Temple's inequality by Wick ordering in two dimensions

(a) A particle in two dimensions has H = −∇² + V with V = x⁴/4 + y⁴/4 + xy²/4 + y² (ħ²/2m = 1). E₀ is its lowest energy. Enclose E₀ from the mean and variance of H in a Gaussian.
(b) As in (a), with V = x⁴ + y⁴/4 + xy²/4 + y².
(c) As in (a), with V = 2x⁴ + y⁴/4 + xy²/4 + y².

Bounds are rounded outwards (lower ones down, upper ones up), and energy variances are rounded up. Gaps and percentages come from the rounded numbers as printed.

(a) The ground state is unchanged by every reversal of coordinates that keeps V; let E₁ be the next such level. With V₀ = x² + y²,
  V − V₀ = (1/4)(x² − y²/10 − 41/20)² + (99/400)(y² + 25x/99 − 91/198)² + (1/20)(xy + 5y/4)² + (73/7920)(x + 455/146)² + 3y²/64 − 5571/4672
V₀'s first such excited state is the one that grows as x times its Gaussian, at 1 + 1 + 2 = 4, so E₁ ≥ 4 − 5571/4672 > 14/5 = ρ. If E₁ ≥ ρ, then (H − E₀)(H − ρ) ≥ 0, so a state of mean energy η < ρ and variance σ² gives Temple's bounds η − σ²/(ρ − η) ≤ E₀ ≤ η.

If a Gaussian φ² gives x the variance α, the Wick powers :x²: = x² − α, :x³: = x³ − 3αx and :x⁴: = x⁴ − 6αx² + 3α² are orthogonal, with ⟨(:xⁿ:)²⟩ = n!αⁿ. Mixed powers are their products. In them, the constant term of Hφ/φ is η and the rest gives σ².

Take φ = e^(−x²/2 − y²/2), with variances (1/2, 1/2). Then
  Hφ/φ = x⁴/4 + y⁴/4 + xy²/4 − x² + 2
    = (1/4):x⁴: + (1/4):y⁴: + (1/4):xy²: − (1/4):x²: + (3/4):y²: + (1/8):x: + 15/8
  σ² = (1/4)²(3/2) + (1/4)²(3/2) + (1/4)²(1/4) + (1/4)²(1/2) + (3/4)²(1/2) + (1/8)²(1/2) ≤ 0.524
with 54% of that from :y²:. So η = 15/8 and E₀ ≥ 15/8 − 0.524/(14/5 − 15/8) = 9683/7400 > 1.308.

Take φ = e^(−x²/2 − 2y²/3), with variances (1/2, 3/8). Then
  Hφ/φ = x⁴/4 + y⁴/4 + xy²/4 − x² − 7y²/9 + 7/3
    = (1/4):x⁴: + (1/4):y⁴: + (1/4):xy²: − (1/4):x²: − (31/144):y²: + (3/32):x: + 1409/768
  σ² = (1/4)²(3/2) + (1/4)²(243/512) + (1/4)²(9/64) + (1/4)²(1/2) + (31/144)²(9/32) + (3/32)²(1/2) ≤ 0.181
with 52% of that from :x⁴:. So η = 1409/768 and E₀ ≥ 1409/768 − 0.181/(14/5 − 1409/768) > 1.647.

So 1.647 ≤ E₀ ≤ 1.835, a gap of 10% of the zero-point energy. Numerically (uncertified) E₀ ≈ 1.8050. On the same scale the lower bounds 1.308 and 1.647 miss it by 28% and 8.8%, and the upper bounds 1.875 and 1.835 by 3.9% and 1.7%.

(b) With V₀ = 16x²/9 + y²,
  V − V₀ = (x² − 89/90)² + (1/4)(y² + x/2)² + 11x²/80 − 7921/8100
V₀'s first such excited state is the one that grows as x times its Gaussian, at 4/3 + 1 + 8/3 = 5, so E₁ ≥ 5 − 7921/8100 > 4 = ρ.

Take φ = e^(−x² − y²/2), with variances (1/4, 1/2). Then
  Hφ/φ = x⁴ + y⁴/4 + xy²/4 − 4x² + 3
    = :x⁴: + (1/4):y⁴: + (1/4):xy²: − (5/2):x²: + (3/4):y²: + (1/8):x: + 19/8
  σ² = (3/32) + (1/4)²(3/2) + (1/4)²(1/8) + (5/2)²(1/8) + (3/4)²(1/2) + (1/8)²(1/4) ≤ 1.27
with 62% of that from :x²:. So η = 19/8 and E₀ ≥ 19/8 − 1.27/(4 − 19/8) = 4143/2600 > 1.593.

Take φ = e^(−3x²/4 − 5y²/8), with variances (1/3, 2/5). Then
  Hφ/φ = x⁴ + y⁴/4 + xy²/4 − 9x²/4 − 9y²/16 + 11/4
    = :x⁴: + (1/4):y⁴: + (1/4):xy²: − (1/4):x²: + (3/80):y²: + (1/10):x: + 1337/600
  σ² = (8/27) + (1/4)²(384/625) + (1/4)²(8/75) + (1/4)²(2/9) + (3/80)²(8/25) + (1/10)²(1/3) ≤ 0.36
with 82% of that from :x⁴:. So η = 1337/600 and E₀ ≥ 1337/600 − 0.36/(4 − 1337/600) > 2.025.

So 2.025 ≤ E₀ ≤ 2.229, a gap of 9.3% of the zero-point energy. Numerically (uncertified) E₀ ≈ 2.2001. On the same scale the lower bounds 1.593 and 2.025 miss it by 28% and 8.0%, and the upper bounds 2.375 and 2.229 by 7.9% and 1.3%.

(c) With V₀ = 4x² + y²,
  V − V₀ = 2(x² − 17/16)² + (1/4)(y² + x/2)² + 3x²/16 − 289/128
V₀'s first such excited state is the one that grows as x times its Gaussian, at 2 + 1 + 4 = 7, so E₁ ≥ 7 − 289/128 > 47/10 = ρ.

Take φ = e^(−x² − y²/2), with variances (1/4, 1/2). Then
  Hφ/φ = 2x⁴ + y⁴/4 + xy²/4 − 4x² + 3
    = 2:x⁴: + (1/4):y⁴: + (1/4):xy²: − :x²: + (3/4):y²: + (1/8):x: + 41/16
  σ² = 2²(3/32) + (1/4)²(3/2) + (1/4)²(1/8) + (1/8) + (3/4)²(1/2) + (1/8)²(1/4) ≤ 0.887
with 42% of that from :x⁴:. So η = 41/16 and E₀ ≥ 41/16 − 0.887/(47/10 − 41/16) > 2.147.

Take φ = e^(−x² − 2y²/3), with variances (1/4, 3/8). Then
  Hφ/φ = 2x⁴ + y⁴/4 + xy²/4 − 4x² − 7y²/9 + 10/3
    = 2:x⁴: + (1/4):y⁴: + (1/4):xy²: − :x²: − (31/144):y²: + (3/32):x: + 1937/768
  σ² = 2²(3/32) + (1/4)²(243/512) + (1/4)²(9/128) + (1/8) + (31/144)²(9/32) + (3/32)²(1/4) ≤ 0.55
with 68% of that from :x⁴:. So η = 1937/768 and E₀ ≥ 1937/768 − 0.55/(47/10 − 1937/768) > 2.269.

So 2.269 ≤ E₀ ≤ 2.523, a gap of 10% of the zero-point energy. Numerically (uncertified) E₀ ≈ 2.4764. On the same scale the lower bounds 2.147 and 2.269 miss it by 13% and 8.4%, and the upper bounds 2.563 and 2.523 by 3.5% and 1.9%.